The third gap of the optical superlattice −1.5 cos 2x + 4 cos 8x

An atom on the infinite line has H = −d²/dx² + V with V = −1.5 cos 2x + 4 cos 8x, of period π, in recoil units. Bound the gap between bands 3 and 4.

Bounds are rounded outwards (lower ones down, upper ones up). Percentages, and bounds on the gap for this V, come from the printed numbers.

V is even, so by Floquet theory gap n lies between the levels aₙ and bₙ that grow out of cos nx and sin nx. Here they are a₃ and b₃, of antiperiod π. Subdividing the period proves V ≥ v = −5.07, against −5.5 from the amplitudes alone.

a₃ is the second level among cos x, cos 3x, cos 5x, …, where
V cos x = −0.75 cos x − 0.75 cos 3x + 2 cos 7x + 2 cos 9x
V cos 3x = −0.75 cos x + 1.25 cos 5x + 2 cos 11x
V cos 5x = 1.25 cos 3x − 0.75 cos 7x + 2 cos 13x
V cos 7x = 2 cos x − 0.75 cos 5x − 0.75 cos 9x + 2 cos 15x
V cos 9x = 2 cos x − 0.75 cos 7x − 0.75 cos 11x + 2 cos 17x
Twice the mean of f(H − E)g, for f and g up to cos 9x, is the matrix

  [0.25 − E, −0.75, 0, 2, 2]
  [−0.75, 9 − E, 1.25, 0, 0]
  [0, 1.25, 25 − E, −0.75, 0]
  [2, 0, −0.75, 49 − E, −0.75]
  [2, 0, 0, −0.75, 81 − E]

At E = 8.967 its pivots in Gaussian elimination (exact in sign) are −8.72, 0.0975, 0.0121, −134 and 194. As two are negative, min–max gives a₃ < 8.967. On the omitted waves H − E ≥ q² + v − E, where q ≥ 11 is the wave number. So the Schur complement is at least the matrix minus Σ uuᵀ/(q² + v − E), with u each wave's column of couplings. For the lower bound take E = 8.929:

omitted | u | denominator
cos 11x | (0, 2, 0, 0, −0.75) | 121 − 5.07 − 8.929 = 107.001
cos 13x | (0, 0, 2, 0, 0) | 169 − 5.07 − 8.929 = 155.001
cos 15x | (0, 0, 0, 2, 0) | 225 − 5.07 − 8.929 = 211.001
cos 17x | (0, 0, 0, 0, 2) | 289 − 5.07 − 8.929 = 275.001

The entries that change are
(2, 2): 0.071 − 4/107.001 ≈ 0.033617
(2, 5): 0 + 1.5/107.001 ≈ 0.014019
(3, 3): 16.071 − 4/155.001 ≈ 16.045194
(4, 4): 40.071 − 4/211.001 ≈ 40.052043
(5, 5): 72.071 − 0.5625/107.001 − 4/275.001 ≈ 72.051198

The pivots become −8.68, 0.0984, 0.171, 28.0 and 37.3. As only one is negative, a₃ ≥ 8.929.

b₃ is the second level among sin x, sin 3x, sin 5x, …, where
V sin x = 0.75 sin x − 0.75 sin 3x − 2 sin 7x + 2 sin 9x
V sin 3x = −0.75 sin x − 2.75 sin 5x + 2 sin 11x
V sin 5x = −2.75 sin 3x − 0.75 sin 7x + 2 sin 13x
V sin 7x = −2 sin x − 0.75 sin 5x − 0.75 sin 9x + 2 sin 15x
V sin 9x = 2 sin x − 0.75 sin 7x − 0.75 sin 11x + 2 sin 17x
Up to sin 9x the matrix is

  [1.75 − E, −0.75, 0, −2, 2]
  [−0.75, 9 − E, −2.75, 0, 0]
  [0, −2.75, 25 − E, −0.75, 0]
  [−2, 0, −0.75, 49 − E, −0.75]
  [2, 0, 0, −0.75, 81 − E]

At E = 8.62 its pivots are −6.87, 0.462, 0.00662, −4.84 and 2173. As two are negative, b₃ < 8.62. For the lower bound take E = 8.582:

omitted | u | denominator
sin 11x | (0, 2, 0, 0, −0.75) | 121 − 5.07 − 8.582 = 107.348
sin 13x | (0, 0, 2, 0, 0) | 169 − 5.07 − 8.582 = 155.348
sin 15x | (0, 0, 0, 2, 0) | 225 − 5.07 − 8.582 = 211.348
sin 17x | (0, 0, 0, 0, 2) | 289 − 5.07 − 8.582 = 275.348

The entries that change are
(2, 2): 0.418 − 4/107.348 ≈ 0.38074
(2, 5): 0 + 1.5/107.348 ≈ 0.01397
(3, 3): 16.418 − 4/155.348 ≈ 16.39225
(4, 4): 40.418 − 4/211.348 ≈ 40.39907
(5, 5): 72.418 − 0.5625/107.348 − 4/275.348 ≈ 72.39823

The pivots become −6.83, 0.463, 0.0611, 35.9 and 45.8. As only one is negative, b₃ ≥ 8.582.

So 0.309 ≤ a₃ − b₃ ≤ 0.385. With other numbers of waves in each sector:

waves | b₃ | a₃ | uncertainty/gap | time
2 | [8.39, 9.08] | [8.88, 9.07] | 254% | 3 ms
3 | [8.582, 8.621] | [8.929, 8.968] | 23% | 2 ms
4 | [8.582, 8.620] | [8.929, 8.967] | 22% | 2 ms
5 | [8.582, 8.620] | [8.929, 8.967] | 22% | 2 ms
6 | [8.58446, 8.58522] | [8.93105, 8.93119] | 0.26% | 2 ms
7 | [8.5844876, 8.5844914] | [8.9310592, 8.9310631] | 0.0022% | 2 ms
8 | [8.5844876, 8.5844914] | [8.9310592, 8.9310630] | 0.0022% | 2 ms
9 | [8.5844876, 8.5844913] | [8.9310592, 8.9310630] | 0.0022% | 2 ms
10 | [8.58448773, 8.58448778] | [8.93105934, 8.93105936] | 2.0×10⁻⁵% | 2 ms

The gap therefore lies in [0.34657156, 0.34657163].

Perturbatively, a₃ − b₃ is about twice the amplitude for scattering from wave number −3 to 3. Keeping only forward steps:
−3 → −1 → 1 → 3: (−0.75)×(−0.75)×(−0.75)/(8×8) ≈ −0.00659
Twice that is about −0.0132, with the wrong sign.

Changing one amplitude:

amplitude of cos 8x | a₃ − b₃
−4 | [−0.374, −0.373]
0 | [−0.0131, −0.0130]
2 | [0.171, 0.172]
4 | [0.346, 0.347]
8 | [0.647, 0.648]
12 | [0.869, 0.870]

The change of sign proves that gap 3 closes for some amplitude between 0 and 2.